A two-dimensional donor with Rashba and Dresselhaus couplings, in a Zeeman field

In effective atomic units, H = ½p² + 1.5σ_xp_y − ½σ_yp_x − 0.25σ_z − 1/r, with Pauli matrices σ. The Rashba and Dresselhaus constants are 1 and 0.5, with x along [110]. Enclose E, the lowest level with J_z = L_z + σ_z/2 ≡ −1/2 mod 2, in the 2D continuum.

Bounds, including intermediate ones, are rounded outwards (lower ones down, upper ones up). Gaps and percentages come from the printed numbers.

Without the attraction, H₀ has the lowest band ½p² − √((1.5p_y)² + (½p_x)² + 0.25²). At its minimum the spin makes an angle with the field whose cosine is 1/9, and the energy is E₀ = −1.5²/2 − 0.25²/4.5 = −41/36.

Absorbing the coupling into a matrix gauge field costs at most (0.25 + 2.25)/2, so the diamagnetic inequality gives E ≥ −2 − 1.25 − 0.25 = −3.5. Giving 0.285p² to the attraction puts its lowest level in this sector, n = 1/2, at −2/0.57. Then the band of H₀ − 0.285p² starts at −1.5²/0.86 − 0.43·0.25²/4.5 ≥ −2.623. Together, E ≥ −6.132. From above, the trial function e^(−λr) with n, m, spin = 1/2, 0, ↓ has ⟨H⟩ = 0.5λ² − 2λ + 0.25, and λ = 2 gives E ≤ −1.75.

To prove E ≥ ε, show that H − ε has no negative eigenvalue. For a share t of the kinetic energy, write H − ε = [t(p² + λ²)/2 − 1/r] + W. The bracket is diagonal in the Sturmians, which are Coulomb functions with the common exponent λ and ⟨1/r⟩ = 1. Its entries are tλn − 1, with n = radial nodes + |m| + ½, so only the first few are negative. If W ≥ 0, then W ≥ WP(PWP)⁻¹PW for any projector P (Aronszajn), and with P on a few Sturmians that leaves a finite matrix. For one function φ, with w = ⟨s, Wφ⟩ on each Sturmian s, the determinant changes sign, so that one negative eigenvalue is lifted, if ⟨φ, Wφ⟩ + Σw²/(tλn − 1) < 0. Sturmians left out of a table have w = 0.

Take t = 0.48, λ = 2.5 and ε = −3.68. Then the band of H₀ − 0.24p² starts at −1.5²/1.04 − 0.52·0.25²/4.5 ≥ −2.17069. That is at least ε + tλ²/2 = −2.18, so W ≥ 0. For the single Sturmian φ with n, m, spin = 1/2, 0, ↓,
  Wφ = [0.65/r + 0.555 + 1.5σ_xp_y − ½σ_yp_x − 0.25σ_z]φ.
The table has each operator's element between s and φ at λ = 1. By scaling, w is their sum with the weights 0.555/2.5 = 0.222, 1.5, −0.5 and −0.25/2.5 = −0.1, plus 0.65 for s = φ.
s (n, m, spin) | overlap | σ_xp_y | σ_yp_x | σ_z | w | tλn − 1 | w²/(tλn − 1)
1/2, 0, ↓ | 1/2 | 0 | 0 | −1/2 | 0.8110 | −0.4 | −1.644
3/2, 0, ↓ | −1/2 | 0 | 0 | 1/2 | −0.1610 | 0.8 | 0.03240
3/2, 1, ↑ | 0 | √2/4 | √2/4 | 0 | 0.3536 | 0.8 | 0.1563
3/2, −1, ↑ | 0 | −√2/4 | √2/4 | 0 | −0.7071 | 0.8 | 0.6250
The last column and ⟨φ, Wφ⟩ = 0.8110 add up to −0.019 < 0. That lifts the bracket's only negative entry, so E ≥ −3.68.

A mixture φ = Σ c·s does better, at t = 0.33, λ = 3 and ε = −3.23. Then the band of H₀ − 0.165p² starts at −1.5²/1.34 − 0.67·0.25²/4.5 ≥ −1.68842. That covers ε + tλ²/2 = −1.745. With ⟨X⟩ for ⟨s, Xφ⟩ at λ = 3,
  w = ⟨s, Wφ⟩ = 2.01·n·c − 1.27⟨1⟩ + 1.5⟨σ_xp_y⟩ − 0.5⟨σ_yp_x⟩ − 0.25⟨σ_z⟩.
s (n, m, spin) | c | ⟨1⟩ | ⟨σ_xp_y⟩ | ⟨σ_yp_x⟩ | ⟨σ_z⟩ | w | tλn − 1 | w²/(tλn − 1)
1/2, 0, ↓ | 20 | 3.500 | −2.475 | 1.061 | −3.500 | 12.29 | −0.505 | −299.1
3/2, 0, ↓ | −1 | −3.8333 | 0 | 0 | 3.8333 | 0.8950 | 0.485 | 1.7
3/2, 1, ↑ | −2 | −1.000 | 7.071 | 7.071 | −1.000 | 2.561 | 0.485 | 13.52
3/2, −1, ↑ | 5 | 2.500 | −7.071 | 7.071 | 2.500 | −2.867 | 0.485 | 16.95
5/2, 0, ↓ | 0 | 0.3333 | 2.475 | −1.061 | −0.3333 | 3.903 | 1.475 | 10.33
5/2, 1, ↑ | 0 | 0.5774 | −0.6124 | −0.6124 | 0.5774 | −1.490 | 1.475 | 1.5
5/2, −1, ↑ | 0 | −1.443 | 0.6124 | −0.6124 | −1.443 | 3.418 | 1.475 | 7.920
5/2, 2, ↓ | 0 | 0 | −1.732 | 1.732 | 0 | −3.464 | 1.475 | 8.135
5/2, −2, ↓ | 0 | 0 | −4.330 | −4.330 | 0 | −4.330 | 1.475 | 12.71
Here Σ cw = 225.4 and the last column sums to −226.3. Their total is negative, so E ≥ −3.23.

Now P takes all Sturmians with n ≤ N. The upper bound is Rayleigh–Ritz's in the same shells, with its own λ, and both are checked in interval arithmetic.
N | functions | λ | t | lower | upper | gap/binding | seconds, given λ
1/2 | 1 | 2.7 | 0.44 | −3.69 | −1.7 | 1.0 | 0.009
3/2 | 4 | 2.5 | 0.4 | −3.20 | −2.89 | 0.16 | 0.009
5/2 | 9 | 2.5 | 0.39 | −3.090 | −3.046 | 0.023 | 0.009
9/2 | 25 | 2.5 | 0.39 | −3.07528 | −3.07445 | 4.3e-4 | 0.01
13/2 | 49 | 2.5 | 0.39 | −3.0750383 | −3.0750247 | 7.0e-6 | 0.01
19/2 | 100 | 2.5 | 0.39 | −3.075034465 | −3.075034439 | 1.3e-8 | 0.02
λ and t are only roughly tuned in each row, so a row can do worse than an earlier bound. The binding energy obeys 1.936145550 ≤ E₀ − E ≤ 1.936145577, and relative gaps use its lower end. The earlier lower bounds fall short of the best upper one by 22% (diamagnetic inequality), 158% (shared kinetic energy), 31% (one-function projection) and 8.0% (mixture).

Perturbation theory from −2 adds 0.25 at first order, and −1.25 (|m| = 1) at second order. Its total, −3.0000, is above the best upper bound by 3.9% of the binding energy.

Keeping only the lowest angular momenta, at N = 9/2 and the same λ, with t searched afresh:
max abs(m) | its weight in ψ at N = 19/2 (uncertified) | lower | upper
0 | 0.6827 | −3.64 | −1.7
1 | 0.2827 | −3.162 | −2.94
2 | 0.0296 | −3.086 | −3.057
3 | 0.0045 | −3.0763 | −3.0728

The best Ritz function's moments (uncertified), with the first trial's in brackets, are ⟨1/r⟩ ≈ 3.92 (4.00), ⟨r⟩ ≈ 0.512 (0.500), ⟨σ_xp_y⟩ ≈ −1.54 (0), ⟨σ_yp_x⟩ ≈ 0.276 (0) and ⟨σ_z⟩ ≈ −0.425 (−1.00).

Varying a factor on the coupling:
factor | E₀ | binding at least | at most
0.3 | −0.25 | 1.6358 | 1.6359
0.7 | −0.5796 | 1.8545 | 1.8547
1 | −41/36 | 1.9361 | 1.9362
1.4 | −2.212 | 2.0064 | 2.0065

The sector's lowest level of H + gσ_z is concave in g, and its slope is the mean ⟨σ_z⟩. So the chords between lower bounds at ±g and E ≤ −3.075034439 enclose that mean.
g | lower at g | lower at −g | mean ≥ | ≤
0.07 | −3.105684822 | −3.046139676 | −0.438 | −0.412
0.007 | −3.078021655 | −3.072064833 | −0.4268 | −0.4242
0.0008 | −3.075374971 | −3.074694189 | −0.42567 | −0.42531